The one-dimensional soft-Coulomb model of [He–H–Li–H]³⁺

Four electrons on a continuous line repel by w(r) = 1/√(r² + 1), in atomic units. Fixed nuclei of charges 2, 1, 3 and 1 at x = −3.75, −1.25, 1.25 and 3.75 attract each with v(x) = −2/√((x + 3.75)² + 1) − 1/√((x + 1.25)² + 1) − 3/√((x − 1.25)² + 1) − 1/√((x − 3.75)² + 1). E is the lowest singlet, and E′ the lowest triplet. Nuclear repulsion is not included.

Bounds, including those on v, orbital energies and Onsager's cost, are rounded outwards (lower ones down, upper ones up). Gaps and the percentage recovered come from the printed numbers.

Cutting the line at ±10 with Neumann conditions can only lower E, and v ≥ −0.768 outside. With one, two, three or four electrons out there, their repulsion dropped and the rest bounded as below, the energy is at least −8.571 − 0.768 = −9.339, −6.329 − 2 × 0.768 = −7.865, −3.532 − 3 × 0.768 = −5.836 or −4 × 0.768 = −3.072. So a lower bound for |x| < 10 holds on the whole line, up to −9.339.

At the nuclei, v(−3.75) = −2 − 1/√7.25 − 3/√26 − 1/√57.25 = −3.092, v(−1.25) = −2/√7.25 − 1 − 3/√7.25 − 1/√26 = −3.053, v(1.25) = −2/√26 − 1/√7.25 − 3 − 1/√7.25 = −4.135 and v(3.75) = −2/√57.25 − 1/√26 − 3/√7.25 − 1 = −2.575. Inside the cuts, orbitals 1 to 6 have energies of at least −3.532, −2.860, −2.628, −2.315, −1.934, −1.583. Dropping w gives E ≥ −2 × 3.532 − 2 × 2.860 = −12.784.

Onsager: w is positive definite, so the four electrons with countercharges 1, 0.9, 1.5 and 0.4 at −3.75, −1.25, 1.25 and 3.75 have energy ≥ 0, self-terms included. In place of their repulsion, v becomes −1/√((x + 3.75)² + 1) − 0.1/√((x + 1.25)² + 1) − 1.5/√((x − 1.25)² + 1) − 0.6/√((x − 3.75)² + 1), at a cost of ½(4 + 1² + 0.9² + 1.5² + 0.4²)w(0) + 2.85w(2.5) + 1.86w(5) + 0.4w(7.5) ≤ 5.587. The new levels inside the cuts give E ≥ −2 × 1.562 − 2 × 1.150 − 5.587 = −11.011, recovering 69% of w's effect (about 2.58).

A preliminary trial state gives E ≤ −10.2. Bazley's inequality w ≥ P[P(w + c)⁻¹P]⁻¹P − c holds for any projection P and shift c > 0. If P keeps the orbital products with energy under the cutoff −10.2 + 6c, all others stay at or above −10.2, and a finite matrix gives the bound. Projected singly, the pairs in the orbitals (1,1,2,2), even or odd under exchange, would trade means for harmonic means:
pair | number | ⟨w⟩ | 1/⟨1/(w + 0.05)⟩ − 0.05
(1,1) even | 1 | 0.768 | 0.709
(1,2) odd | 3 | 0.442 − 0.053 ≈ 0.389 | 0.337
(1,2) even | 1 | 0.442 + 0.053 ≈ 0.495 | 0.387
(2,2) even | 1 | 0.548 | 0.421
First order is about −12.784 + 0.768 + 3 × 0.389 + 0.495 + 0.548 ≈ −9.806. The cutoff −9.9 keeps 87 singlets and gives −10.218. The best trial state's main configurations in the first eight orbitals have these uncertified weights.
orbitals | energy | in that matrix's lowest state | in the best trial state
(1,1,2,2) | −2 × 3.532 − 2 × 2.860 = −12.784 | 0.5132 | 0.5118
(1,1,2,3) | −2 × 3.532 − 2.860 − 2.628 = −12.552 | 0.3290 | 0.3265
(1,1,2,4) | −2 × 3.532 − 2.860 − 2.315 = −12.239 | 0.0857 | 0.0851
(1,2,2,3) | −3.532 − 2 × 2.860 − 2.628 = −11.880 | 0.0241 | 0.0238
(1,1,2,6) | −2 × 3.532 − 2.860 − 1.583 = −11.507 | 0.0075 | 0.0076
(1,2,2,4) | −3.532 − 2 × 2.860 − 2.315 = −11.567 | 0.0061 | 0.0071
(1,2,3,4) | −3.532 − 2.860 − 2.628 − 2.315 = −11.335 | 0.0061 | 0.0067
all others | – | 0.0283 | 0.0314

Rayleigh–Ritz with walls at ±10 gives upper bounds, and gaps are relative to w's effect, 2.58.
c | cutoff | Neumann states | lower | upper | gap | time
0.05 | −9.9 | 87 | −10.218 | −10.202 | 0.62% | 50 ms
0.2 | −9 | 209 | −10.2097 | −10.2033 | 0.25% | 90 ms
0.5 | −7.2 | 831 | −10.2057 | −10.2041 | 0.062% | 0.35 s
So −10.2057 ≤ E ≤ −10.2041. The trial state has ⟨Σw⟩ ≈ 2.36 and largest natural occupations 1.987, 1.903, 0.094, 0.012, with 1.193, 0.803, 1.762 and 0.242 electrons nearest to x = −3.75, −1.25, 1.25 and 3.75.

The same method encloses the other state.
state | bound without w (inside the cuts) | main orbitals and weight | lower | upper | minus E
lowest triplet | −12.552 | (1,1,2,3), 78% | −10.0637 | −10.0619 | [0.1404, 0.1438]

Moving the four nuclei gives:
spacings | nuclear repulsion | that plus E | E′ − E
1.5, 1.5, 1.5 | 8w(1.5) + 7w(3) + 2w(4.5) = 7.0851 | [−5.1507, −5.1487] | [0.3669, 0.3713]
2, 2, 2 | 8w(2) + 7w(4) + 2w(6) = 5.6043 | [−5.4777, −5.4760] | [0.2213, 0.2275]
2.5, 2.5, 2.5 | 8w(2.5) + 7w(5) + 2w(7.5) = 4.60827 | [−5.5975, −5.5958] | [0.1404, 0.1438]
3, 3, 3 | 8w(3) + 7w(6) + 2w(9) = 3.9015 | [−5.6497, −5.6458] | [0.0922, 0.1002]
4, 4, 4 | 8w(4) + 7w(8) + 2w(12) = 2.9746 | [−5.7041, −5.6962] | [0.0377, 0.0532]
The total falls at each step outwards.